Frustrating spins 1 and 2 on a triangle with a dangling site on each vertex

Sites 1, 2, 3 have spin s = 2; sites 4, 5, 6 have spin s = 1. H = Σ J Sᵢ·Sⱼ over 6 bonds:
J = 2 on 1–4, 2–5, 3–6
J = −1 on 1–3, 2–3
J = x on 1–2
As x rises from 0, bound the first point x* at which the ground state's total spin changes.

Bounds are rounded outwards (lower ones down, upper ones up), and the intercepts and slopes of the states' lines are rounded up. Percentages come from the printed bounds.

Write H = A + xB. For x ≤ 0, Lieb–Mattis applies to the sublattices {1,2,3} and {4,5,6}, of spins 3×2 = 6 and 3×1 = 3, so S = 3. Let E be the lowest energy with S = 3, and F that of the other 9 sectors. Certified diagonalization (<0.1 s) gives, at x = 0:
S | multiplets | energy ≥ | slope ⟨B⟩ ≤
0 | 24 | −15.325 | −4.808
1 | 66 | −19.116 | −4.133
2 | 90 | −21.683 | −1.242
3 | 93 | −24.242 | 3.165
4 | 78 | −20.964 | 3.440
5 | 55 | −17.166 | 3.583
6 | 32 | −12.860 | 3.515
The 3 sectors left out have energy ≥ −7.674.

Split B into solvable pieces:
  S₁·S₂ ≥ −2×(2 + 1) = −6
So B ≥ −6. By Weyl, F ≥ −21.683 − 6x while E's state at x = 0 gives E ≤ −24.241 + 3.165x, so x* ≥ 2.558/9.165 ≥ 0.279.

E and F are concave, so they lie above their chords and below their states' lines ⟨A⟩ + x⟨B⟩. The spin holds while one of E's lines is under F's chords, and has changed once one of F's lines is under E's chords. A coarse scan first finds the spin changed at x = 1, so start there.
x = 1: E ≥ −22.215 with line −22.158 − 0.056x, and F ≥ −23.587 (S = 2) with line −20.863 − 2.723x.
  −24.241 + 3.165x minus F's chord is −2.558 at 0 and 2.511 at 1, so x* ≥ 1×2.558/5.069 ≥ 0.50.
  −20.863 − 2.723x minus E's chord is 3.379 at 0 and −1.371 at 1, so x* ≤ 1×3.379/4.75 ≤ 0.72.
x = 0.6: E ≥ −22.632 with line −23.805 + 1.958x, and F ≥ −22.642 (S = 2) with line −21.43 − 2.018x.
  −23.805 + 1.958x minus F's chord is −2.122 at 0 and 0.0118 at 0.6, so x* ≥ 0.6×2.122/2.1338 ≥ 0.5966.
  −21.43 − 2.018x minus E's chord is 2.812 at 0 and −0.0088 at 0.6, so x* ≤ 0.6×2.812/2.8208 ≤ 0.5982.

So 0.5966 ≤ x* ≤ 0.5982. The width is 0.27% of the lower end, and Weyl's bound reached 47% of that end. To first order in x, S = 2 would cross at (−21.683 + 24.242)/(3.165 + 1.242) ≈ 0.581. Classical spins start to cant near 0.500. Further diagonalization finds a ground state with S = 2 at x = 0.6 and 1; S = 1 at x = 1.5, 2, 3, 5 and 10.